Ground-state bootstrap of a soft mode with three components

On the whole of ℝ³, with ħ = 1, H = ½(p_x² + p_y² + p_z²) + V and
  V = (x² + y² + z²) − (x² + y² + z²)² − 0.5(x²y² + x²z² + y²z²) + 0.5(x² + y² + z²)³.
Bound the ground energy E₀ on both sides.

Bounds, including derived ones, are rounded outwards (lower ones down, upper ones up). Widths and growth factors come from the printed numbers, and keep two significant digits.

Expanded, V = 0.5x⁶ + 1.5x⁴y² + 1.5x⁴z² + 1.5x²y⁴ + 3x²y²z² + 1.5x²z⁴ + 0.5y⁶ + 1.5y⁴z² + 1.5y²z⁴ + 0.5z⁶ − x⁴ − 2.5x²y² − 2.5x²z² − y⁴ − 2.5y²z² − z⁴ + x² + y² + z². The ground state is invariant under z → −z, y → −y, x → −x, (y, z) → (z, y) and (x, y) → (y, x). The partial derivatives of V are
  V_x = 3x⁵ + 6x³y² + 6x³z² + 3xy⁴ + 6xy²z² + 3xz⁴ − 4x³ − 5xy² − 5xz² + 2x
  V_y = 3x⁴y + 6x²y³ + 6x²yz² + 3y⁵ + 6y³z² + 3yz⁴ − 5x²y − 4y³ − 5yz² + 2y
  V_z = 3x⁴z + 6x²y²z + 6x²z³ + 3y⁴z + 6y²z³ + 3z⁵ − 5x²z − 5y²z − 4z³ + 2z
Stationarity, ⟨[H, O]⟩ = 0, gives
  O = xp_x: ⟨p_x²⟩ = 3⟨x⁶⟩ + 6⟨x⁴y²⟩ + 6⟨x⁴z²⟩ + 3⟨x²y⁴⟩ + 6⟨x²y²z²⟩ + 3⟨x²z⁴⟩ − 4⟨x⁴⟩ − 5⟨x²y²⟩ − 5⟨x²z²⟩ + 2⟨x²⟩
So E₀ = ⟨ε⟩, with ε = 2x⁶ + 6x⁴y² + 6x⁴z² + 6x²y⁴ + 12x²y²z² + 6x²z⁴ + 2y⁶ + 6y⁴z² + 6y²z⁴ + 2z⁶ − 3x⁴ − 7.5x²y² − 7.5x²z² − 3y⁴ − 7.5y²z² − 3z⁴ + 2x² + 2y² + 2z².

Every state has ⟨O†O⟩ ≥ 0, and the ground state also has ⟨O†[H, O]⟩ ≥ 0, as O cannot lower its energy. For O = ∂_x + W, with a polynomial W, these are ⟨P⟩ ≥ 0 and ⟨N⟩ ≥ 0, where
  P = xV_x + W² − W_x, N = ½V_xx − 2WV_x + 0.5|∇W|², and likewise in the other variables.

From below:
  O = ∂_x + 1.1x + 0.3x³ + 0.2xy² + 0.2xz²: P₁ = 3.09x⁶ + 6.12x⁴y² + 6.12x⁴z² + 3.04x²y⁴ + 6.08x²y²z² + 3.04x²z⁴ − 3.34x⁴ − 4.56x²y² − 4.56x²z² + 2.31x² − 0.2y² − 0.2z² − 1.1
  O = ∂_y + 1.1y + 0.2x²y + 0.3y³ + 0.2yz²: P₂ = 3.04x⁴y² + 6.12x²y⁴ + 6.08x²y²z² + 3.09y⁶ + 6.12y⁴z² + 3.04y²z⁴ − 4.56x²y² − 3.34y⁴ − 4.56y²z² − 0.2x² + 2.31y² − 0.2z² − 1.1
  O = ∂_z + 1.1z + 0.2x²z + 0.2y²z + 0.3z³: P₃ = 3.04x⁴z² + 6.08x²y²z² + 6.12x²z⁴ + 3.04y⁴z² + 6.12y²z⁴ + 3.09z⁶ − 4.56x²z² − 4.56y²z² − 3.34z⁴ − 0.2x² − 0.2y² + 2.31z² − 1.1
  ε − 0.5P₁ − 0.5P₂ − 0.5P₃ = 0.455x⁶ + 1.42x⁴y² + 1.42x⁴z² + 1.42x²y⁴ + 2.88x²y²z² + 1.42x²z⁴ + 0.455y⁶ + 1.42y⁴z² + 1.42y²z⁴ + 0.455z⁶ − 1.33x⁴ − 2.94x²y² − 2.94x²z² − 1.33y⁴ − 2.94y²z² − 1.33z⁴ + 1.045x² + 1.045y² + 1.045z² + 1.65
This equals 1.6 + Σ vᵀGv, where the positive pivots of G's Gaussian elimination show that it is a sum of squares:
  v = (y², x², 1), G = [0.0526, 0.0268, −0.0405; 0.0268, 0.0526, −0.0405; −0.0405, −0.0405, 0.05], pivots ≈ 0.053, 0.039, 0.0087
  v = (xz², xy², x³, x), G = [0.5678, 0.4977, 0.46045, −0.7747; 0.4977, 0.5332, 0.44345, −0.7484; 0.46045, 0.44345, 0.455, −0.6913; −0.7747, −0.7484, −0.6913, 1.126], pivots ≈ 0.57, 0.097, 0.065, 0.0011
  v = (yz², y³, x²y, y), G = [0.5678, 0.46045, 0.4976, −0.7747; 0.46045, 0.455, 0.4434, −0.6913; 0.4976, 0.4434, 0.5331, −0.7484; −0.7747, −0.6913, −0.7484, 1.126], pivots ≈ 0.57, 0.082, 0.078, 9.9×10⁻⁴
  v = (z³, y²z, x²z, z), G = [0.455, 0.4261, 0.4261, −0.665; 0.4261, 0.4991, 0.4447, −0.6953; 0.4261, 0.4447, 0.4991, −0.6953; −0.665, −0.6953, −0.6953, 1.045], pivots ≈ 0.46, 0.10, 0.079, 8.6×10⁻⁴
Hence E₀ ≥ 1.6.

From above:
  O = ∂_x + 3.1x: N₄ = −18.6x⁶ − 37.2x⁴y² − 37.2x⁴z² − 18.6x²y⁴ − 37.2x²y²z² − 18.6x²z⁴ + 32.3x⁴ + 40x²y² + 40x²z² + 1.5y⁴ + 3y²z² + 1.5z⁴ − 18.4x² − 2.5y² − 2.5z² + 5.805
  O = ∂_y + 3.1y: N₅ = −18.6x⁴y² − 37.2x²y⁴ − 37.2x²y²z² − 18.6y⁶ − 37.2y⁴z² − 18.6y²z⁴ + 1.5x⁴ + 40x²y² + 3x²z² + 32.3y⁴ + 40y²z² + 1.5z⁴ − 2.5x² − 18.4y² − 2.5z² + 5.805
  O = ∂_z + 3.1z: N₆ = −18.6x⁴z² − 37.2x²y²z² − 37.2x²z⁴ − 18.6y⁴z² − 37.2y²z⁴ − 18.6z⁶ + 1.5x⁴ + 3x²y² + 40x²z² + 1.5y⁴ + 40y²z² + 32.3z⁴ − 2.5x² − 2.5y² − 18.4z² + 5.805
  −ε − 0.15N₄ − 0.15N₅ − 0.15N₆ = 0.79x⁶ + 2.37x⁴y² + 2.37x⁴z² + 2.37x²y⁴ + 4.74x²y²z² + 2.37x²z⁴ + 0.79y⁶ + 2.37y⁴z² + 2.37y²z⁴ + 0.79z⁶ − 2.295x⁴ − 4.95x²y² − 4.95x²z² − 2.295y⁴ − 4.95y²z² − 2.295z⁴ + 1.51x² + 1.51y² + 1.51z² − 2.61225
This equals −3.2 + Σ vᵀGv:
  v = (z², y², x², 1), G = [0.225, 0.185, 0.185, −0.33; 0.185, 0.225, 0.185, −0.33; 0.185, 0.185, 0.225, −0.33; −0.33, −0.33, −0.33, 0.58775], pivots ≈ 0.23, 0.073, 0.058, 0.039
  v = (xz², xy², x³, x), G = [0.878, 0.79, 0.746, −1.33; 0.79, 0.878, 0.746, −1.33; 0.746, 0.746, 0.79, −1.26; −1.33, −1.33, −1.26, 2.17], pivots ≈ 0.88, 0.17, 0.12, 0.0087
  v = (yz², y³, x²y, y), G = [0.878, 0.746, 0.79, −1.33; 0.746, 0.79, 0.746, −1.26; 0.79, 0.746, 0.878, −1.33; −1.33, −1.26, −1.33, 2.17], pivots ≈ 0.88, 0.16, 0.13, 0.0087
  v = (z³, y²z, x²z, z), G = [0.79, 0.746, 0.746, −1.26; 0.746, 0.878, 0.79, −1.33; 0.746, 0.79, 0.878, −1.33; −1.26, −1.33, −1.33, 2.17], pivots ≈ 0.79, 0.17, 0.13, 0.0087
Hence E₀ ≤ 3.2.

Give weight 1 to x, y and z and weight 3 to each momentum. Both conditions, for all O up to a total weight, and stationarity, for products of two such O, form a semidefinite program in the moments. Its least and greatest ⟨H⟩ bound E₀, and its duals are checked exactly. The width between the bounds is relative to the zero-point energy, E₀ − min V ≈ 1.92.

constraints | free moments | lower | upper | width | seconds
⟨V⟩ with position moments only | 6 | −0.0001 | none | — | 0.02
weight 3, without ⟨O†[H, O]⟩ ≥ 0 | 6 | 1.66 | none | — | 0.05
weight 3 (23 operators) | 8 | 1.66 | 2.89 | 0.64 | 0.06
weight 4 (47 operators) | 16 | 1.823 | 2.09 | 0.14 | 0.1
weight 5 (86 operators) | 26 | 1.9122 | 1.933 | 0.011 | 0.4
weight 6 (150 operators) | 40 | 1.91673 | 1.9182 | 7.7×10⁻⁴ | 0.6
weight 7 (249 operators) | 61 | 1.9170557 | 1.9170600 | 2.2×10⁻⁶ | 2
weight 8 (393 operators) | 88 | 1.91705710 | 1.91705714 | 2.1×10⁻⁸ | 7

Trial states give E₀ ≤ 1.951 (Hartree product) and E₀ ≤ 1.91705749 (24 oscillator states a variable). The bootstrap's upper bound passes the first at weight 5.

With constraints left out at weight 6, each bound's distance from the opposite end of the best interval, [1.91705710, 1.91705714], grows by the factor in brackets:

restriction | lower | upper
no product of two momenta | 1.91642 (×1.9) | 1.9186 (×1.3)
no O above weight 3 mixes variables | 1.78 (×420) | 2.62 (×620)
no O above weight 3 mixes three variables | 1.91638 (×2.1) | 1.9238 (×5.9)
⟨O†[H, O]⟩ ≥ 0 only to weight 5, stationarity kept | 1.9122 (×15) | 1.9222 (×4.5)
⟨O†O⟩ only to weight 5 | 1.9160 (×3.2) | 1.9219 (×4.2)

The same constraints bound other means. The further columns are uncertified.

mean of | certified at weight 6 | a loose optimum at weight 3, without ⟨O†[H, O]⟩ ≥ 0 | Hartree product state
x² | [0.29847, 0.29879] | 0.32 | 0.29
x²y² | [0.08106, 0.08126] | 0.10 | 0.083
x⁴ | [0.23735, 0.23778] | 0.29 | 0.22
p_x² | [0.88005, 0.88063] | 0.79 | 0.90

The covariance of x² and y² is in [−0.00822, −0.00782], so they are anticorrelated. The variance of x is at least 0.298, so the dipole sum rule makes its polarizability at least 4 × 0.298² ≥ 0.355. The harmonic approximation min V + ½Σω, with min V ≈ 0 and ω ≈ 1.41, 1.41, 1.41, gives 2.115, which is provably too high.